Stretching zero-point energy of CuSH

Consider the 2 bonds of CuSH, leaving out all other motion: 1 is Cu–S (2.136 Å, a = 1.45 Å⁻¹); 2 is S–H (1.346 Å, a = 1.75 Å⁻¹). With Δrᵢ a bond's extension and aᵢ its Morse parameter, let xᵢ = aᵢΔrᵢ ∈ ℝ, pᵢ = −i∂/∂xᵢ and yᵢ = 1 − exp(−xᵢ). Wilson's kinetic matrix and B3LYP/def2-TZVPP force constants, rounded and without couplings under 0.4%, give symmetric matrices g and f. In cm⁻¹, H = p·gp + y·fy, with

p·gp = 1.67p₁² + 52.8p₂² − 0.19p₁p₂,
y·fy = 21100y₁² + 33400y₂² + 820y₁y₂.

Bound its lowest eigenvalue E. All claims are about this model, not about experiment.

Bounds, including any figure marked "at least" or "at most", are rounded outwards (lower ones down, upper ones up); within lower bounds, ε and d·η/2 are rounded up, and the bonds' energies down, while the full N is shrunk slightly. The percentages below come from the printed numbers.

Uncoupled, each bond would be a Morse oscillator with energy √(gᵢᵢfᵢᵢ) − gᵢᵢ/4, in all 187.29771 + 1314.77590 = 1502.07361. Since |2gᵢⱼpᵢpⱼ| ≤ ε(gᵢᵢpᵢ² + gⱼⱼpⱼ²) for ε = |gᵢⱼ|/√(gᵢᵢgⱼⱼ), and likewise for f, paying for the cross terms leaves the shares (0.989, 0.989) of the gᵢᵢ and (0.984, 0.984) of the fᵢᵢ. So E ≥ 184.76 + 1296.98 = 1481.74, and with one quantum in bond 1 the next level is at least 1848.8.

Completing a square with any vector field F(x) gives p·gp ≥ div F − F·g⁻¹F. Take F = N(y − η) for a matrix N with diagonal d, so that div F = Σdᵢ(1 − yᵢ), and put η = f⁻¹d/2. What remains is a quadratic form, and

E ≥ tr N − d·η/2 whenever f − Nᵀg⁻¹N ⪰ 0.

For N = diag(186.4, 1326.5) that matrix has the pivots 293, 0.313, and E ≥ 1512.9 − 13.52. The choice N = √(gf) makes the matrix vanish. Its trace is half the sum of the harmonic frequencies 375.4, 2655.9, which before their rounding is at least 1515.637382. It has d = (187.67, 1327.97) and η = (0.00406, 0.0198), whose unrounded values give d·η/2 ≤ 13.547896. A rounded version that passes the test exactly is N = [187.66, −1.64; 12.96, 1327.95], which gives 1502.062.

From above, take the product of exp(−bᵢ(1 − mᵢ)xᵢ + bᵢyᵢ), with b = (112.4, 25.15) and means ⟨y⟩ = m = (0.00406, 0.0198). Its energy is 744.2865 (kinetic) + 744.3485 (variances) + 13.5079 (m·fm). Ritz's method multiplies it by polynomials in y. Each distance below is to the best opposite bound, 1502.089575 or 1502.089576, relative to the anharmonic correction 13.547896.

method | bound | distance | time
N diagonal | ≥ 1499.38 | 20% | 10 ms
N full (4 entries) | ≥ 1502.089486 | 0.00066% | 2 ms
degree 0 (1 function) | ≤ 1502.143 | 0.39% | 10 ms
degree 2 (6 functions) | ≤ 1502.09046 | 0.0065% | 9 ms
degree 4 (15 functions) | ≤ 1502.089578 | 2.2×10⁻⁵% | 10 ms
degree 6 (28 functions) | ≤ 1502.089576 | 7.4×10⁻⁶% | 10 ms

Temple's inequality, with the variance 0.0001657 at degree 6 and the next level's bound 1848.8, gives E ≥ 1502.089575. That beats the full N. So 1502.089575 ≤ E ≤ 1502.089576 for CuSH, and the uncoupled value is too low by at least 0.015.

Relative to the diagonal, bonds 1 and 2 are coupled by −0.010 in g and 0.015 in f, and their y's have correlation −0.008 in the Ritz state. Ignoring it costs at most 2.8 from below (N diagonal) and at most 0.054 from above (a product).

For other masses, recalculate the full N, and the Ritz value at degree 6 with b and m adapted to the new g. A deuteron on bond 2 makes g₂₂ = 27.21 and 1133.7949 ≤ E ≤ 1133.7951.

Gaps and ratios use the printed bounds unless stated. Intermediate decimals and uncertified values are each rounded from full precision. The final lower bound is from Temple's inequality. The rounded N that is printed proves less.